Orientation of RbOH in 6 kV/cm

Treat RbOH as a rigid linear rotor with B = 5.986 GHz. A static field of 6 kV/cm acts on its dipole of 7.87 D (B3LYP/def2-TZVPPD). The coupling is 0.5034 GHz per D·kV/cm. In units of B, rounded, with constants dropped and nuclear spin ignored,

H = J² − 3.97 cos θ,

where θ is the angle between axis and field. The angular momentum J has projection M = 0 on the field. Bound the lowest energy E in this sector, and its ⟨cos θ⟩. All claims are about this model, not about experiment.

Bounds, including derived ones and the tabulated min U and max U, are rounded outwards (lower ones down, upper ones up). Slacks come from the printed numbers.

Put c = cos θ and write the state's θ dependence as f(c). Then H takes f to −(1 − c²)f″ + 2cf′ + (−3.97c)f. Dropping the derivatives gives E ≥ −3.97, from c = 1. The field-free state f = 1 has ⟨c⟩ = 0 and ⟨c²⟩ = 1/3, so E ≤ 0.000.

For f = exp(∫W dc) the local energy is

U = −3.97c + 2cW − (1 − c²)(W′ + W²),

and Barta's inequalities put E between its least and greatest values on [−1, 1]. The least is concave in W, so finding a good polynomial W is a convex problem.

W = 1.14 gives U = −1.2996 − 1.69c + 1.2996c², with minimum −1.849 at c = 0.65.

W = 1.372 − 0.248c gives U ≈ −1.63438 − 0.54549c + 1.07688c² − 0.68051c³ + 0.0615c⁴, with minima −1.7223 at c = 0.39 and −1.7220 at c = 1.

W = 1.456 − 0.426c + 0.111c² gives U = −1.693936 − 0.039488c + 0.337228c² − 0.70194c³ + 0.492387c⁴ − 0.094572c⁵ + 0.012321c⁶, with minima −1.69528 at c = 0.07 and −1.69530 at c = 0.83.

In the table, Ritz's upper bound uses a polynomial f of one degree more than W. Degree 25 gives E ≤ −1.68568787, which is 1.69 below the field-free state's energy. Slack is the distance from min U up to that bound, relative to 1.69. The moments are those of the dual optimum, an uncertified distribution on the lowest points of U.

degree of W | min U | slack | max U | Ritz | ⟨c⟩ | ⟨c²⟩ | time
0 | −1.85 | 9.7% | 1.7 | −1.50 | 0.653 | 0.427 | 30 ms
1 | −1.723 | 2.2% | 0.8 | −1.6780 | 0.639 | 0.499 | 50 ms
2 | −1.6954 | 0.57% | 0.0 | −1.68558 | 0.638 | 0.510 | 70 ms
3 | −1.6893 | 0.21% | −0.5 | −1.68568724 | 0.638 | 0.512 | 90 ms
5 | −1.68625 | 0.033% | −1.20 | −1.68568787 | 0.638 | 0.514 | 200 ms
7 | −1.68579 | 0.0060% | −1.53 | −1.68568787 | 0.638 | 0.514 | 200 ms
10 | −1.6856950 | 0.00042% | −1.667 | −1.68568787 | 0.638 | 0.514 | 400 ms

The state of degree 25 has ⟨c⟩ = 0.638 and ⟨c²⟩ = 0.514. Altogether −1.6856950 ≤ E ≤ −1.68568787, or about −10.09 GHz for RbOH. Barta's lower bound is closer than Ritz's upper one at degree 0. The constant W = 3.97/2 would make U flat, and the bound exact, if the cos²θ coupling were W² ≈ 3.94 in place of 0.

E is concave in the coupling x = 3.97 of cos θ, with slope −⟨cos θ⟩. Lower bounds on either side (each from its own W), with the Ritz bound at x (rounded up), therefore enclose the slope. W of degree 0 gives E ≥ −0.21 at x = 0.97 and E ≥ −3.95 at 6.97, so (−0.21 + 1.68)/3 ≤ ⟨cos θ⟩ ≤ (−1.68 + 3.95)/3, or 0.49 ≤ ⟨cos θ⟩ ≤ 0.76. W of degree 1 gives E ≥ −1.11 at x = 2.97 and E ≥ −2.39 at 4.97, so (−1.11 + 1.68)/1 ≤ ⟨cos θ⟩ ≤ (−1.68 + 2.39)/1, or 0.57 ≤ ⟨cos θ⟩ ≤ 0.71. W of degree 10 gives E ≥ −1.666569 at x = 3.94 and E ≥ −1.704865 at 4, so (−1.666569 + 1.685687)/0.03 ≤ ⟨cos θ⟩ ≤ (−1.685687 + 1.704865)/0.03, or 0.6372 ≤ ⟨cos θ⟩ ≤ 0.6393. The mean dipole of RbOH along the field is between 5.014 and 5.032 D.

Gaps and ratios use the printed bounds unless stated. Intermediate decimals and uncertified values are each rounded from full precision. The final lower bound is the table's at degree 10.